When does the well e^(−3r) (1 − 2e^(−r))² first bind in the s wave? Pointwise and averaged bounds

Take H = −∇² − g v(r) (ħ = 1, mass ½) in the continuum in three dimensions, with v(r) = e^(−3r) (1 − 2e^(−r))². Bound states with ℓ = 0 appear at g = g₁, g₂, …. Write the radial function at zero energy as f/r, and bound g₁ by iterating from f₀ = 1. Compare the start 1 − e^(−2r), and the case of v multiplied by e^(−r).

Bounds are rounded outwards (lower ones down, upper ones up), and Temple's parameter ρ is rounded down. Errors and gaps come from the printed numbers.

Let h = Gf be the bounded solution of −h″ = v f with h(0) = 0. G has a positive kernel and eigenvalues 1/gⱼ, so g₁ lies between the extremes of f/Gf for any positive f (Collatz–Wielandt). Put fₙ₊₁ = Gfₙ.

v f₀ = e^(−3r) − 4e^(−4r) + 4e^(−5r)
f₁ = 19/900 − e^(−3r)/9 + e^(−4r)/4 − 4e^(−5r)/25
f₀/f₁ has its minimum 1/(19/900) = 900/19 ≈ 47.368 at r = ∞, and diverges at r = 0.
v f₁ = 19e^(−3r)/900 − 19e^(−4r)/225 + 19e^(−5r)/225 − e^(−6r)/9 + 25e^(−7r)/36 − 361e^(−8r)/225 + 41e^(−9r)/25 − 16e^(−10r)/25
f₂ = 49067/158760000 − 19e^(−3r)/8100 + 19e^(−4r)/3600 − 19e^(−5r)/5625 + e^(−6r)/324 − 25e^(−7r)/1764 + 361e^(−8r)/14400 − 41e^(−9r)/2025 + 4e^(−10r)/625
f₁/f₂ has its minimum (19/900)/(49067/158760000) = 3351600/49067 ≈ 68.307 at r = ∞, and has its maximum, from the slopes, (2/15)/(221/189000) = 25200/221 ≈ 114.03 at r = 0. Then f₃ and f₄ are found in the same way, but not written out.

G is symmetric, so aᵢ₊ⱼ = ∫₀^∞ v fᵢ fⱼ dr depends only on i + j, and each aₖ/aₖ₊₁ is a Rayleigh quotient above g₁.
a₀ = 1/3 − 1 + 4/5 = 2/15 ≈ 0.1333333
a₁ = 19/2700 − 19/900 + 19/1125 − 1/54 + 25/252 − 361/1800 + 41/225 − 8/125 = 221/189000 ≈ 0.001169312, a₀/a₁ = 25200/221 ≈ 114.0271
a₂ = 5527/400950000 ≈ 0.00001378476, a₁/a₂ = 3281850/38689 ≈ 84.82644
a₃ ≈ 1.6878315×10⁻⁷, a₂/a₃ ≈ 81.67143
a₄ ≈ 2.0840437×10⁻⁹, a₃/a₄ ≈ 80.98830

Temple's inequality needs a number ρ ≤ g₂. Here Tr G = ∫ r v dr = 19/900 ≈ 0.021111, so g₁ ≤ a₁/a₂ ≤ 84.83 gives g₂ ≥ 1/(19/900 − 1/84.83) ≥ 107. Likewise Tr G² = 169/980000 ≈ 0.00017245 gives g₂ ≥ 172. With ρ = 172, g₁ ≥ (ρaₖ₊₁ − aₖ)/(ρaₖ₊₂ − aₖ₊₁) if the numerator is positive, and k = 0 gives about 0.0677884/0.00120167. The row for fₙ gives the extremes of fₙ₋₁/fₙ, and then Temple's lower and Rayleigh's upper bound from the unrounded moments up to a₂ₙ, each pair with its relative gap.

iterate | least ratio | greatest | gap/g₁ | Temple | Rayleigh | gap/g₁
f₁ | 47.3 | none | open | 56.4 | 84.9 | 35%
f₂ | 68.3 | 114.1 | 57% | 80.38 | 80.99 | 0.76%
f₃ | 76.4 | 84.9 | 11% | 80.701 | 80.750 | 0.061%
f₄ | 79.3 | 81.68 | 2.9% | 80.7228 | 80.7275 | 0.0058%

A validated node count gives 80.72505 < g₁ < 80.72506, and g₂ ≈ 254.9. Measured from the middle of that interval, the last step divided the least ratio's error by 3.0 and Rayleigh's by 10. Knowing g₂ ≥ 254 would raise Temple's bound at f₂ to 80.668, and cut its error from 0.43% to 0.071%.

Starting instead from f₀ = 1 − e^(−2r):
v f₀ = e^(−3r) − 4e^(−4r) + 3e^(−5r) + 4e^(−6r) − 4e^(−7r)
f₁ = 467/44100 − e^(−3r)/9 + e^(−4r)/4 − 3e^(−5r)/25 − e^(−6r)/9 + 4e^(−7r)/49
f₀/f₁ has an interior minimum just above 68.2 at r ≈ 0.058, and has an interior maximum just below 101.2 at r ≈ 0.82. Then f₂ is found in the same way, but not written out.
a₀ = 1/3 − 1 + 2/5 + 4/3 − 1 − 1/2 + 4/9 = 1/90 ≈ 0.01111111
a₁ = 533759/3972969000 ≈ 0.0001343476, a₀/a₁ = 44144100/533759 ≈ 82.70418
a₂ ≈ 1.6521476×10⁻⁶, a₁/a₂ ≈ 81.31697
So a₁/a₂ gives g₁ ≤ 81.32, an error of 0.74% instead of 5.2%, and f₁/f₂ lies between 76.6 and 87.2, a gap of 13% instead of 57%.

For v multiplied by e^(−r), from f₀ = 1:
v f₀ = e^(−4r) − 4e^(−5r) + 4e^(−6r)
f₁ = 49/3600 − e^(−4r)/16 + 4e^(−5r)/25 − e^(−6r)/9
f₀/f₁ has its minimum 1/(49/3600) = 3600/49 ≈ 73.469 at r = ∞, and diverges at r = 0. Then f₂ is found in the same way, but not written out.
a₀ = 1/4 − 4/5 + 2/3 = 7/60 ≈ 0.1166667
a₁ = 49/14400 − 49/4500 + 49/5400 − 1/128 + 41/900 − 901/9000 + 244/2475 − 1/27 = 3653/4752000 ≈ 0.0007687290, a₀/a₁ = 554400/3653 ≈ 151.7657
a₂ ≈ 6.688330×10⁻⁶, a₁/a₂ ≈ 114.9359
a₃ ≈ 5.989897×10⁻⁸, a₂/a₃ ≈ 111.6602
a₄ ≈ 5.388944×10⁻¹⁰, a₃/a₄ ≈ 111.1516
Tr G = 49/3600 ≈ 0.013611 and g₁ ≤ a₁/a₂ ≤ 115 allow ρ = 203. Temple's quotient at f₂ is about (5.47116×10⁻⁶)/(4.94966×10⁻⁸), so the moments give 110.53 ≤ g₁ ≤ 111.16, while f₁/f₂ lies between 100 and 152. These gaps are 0.57% and 47% of the node count's g₁ ≈ 111.0.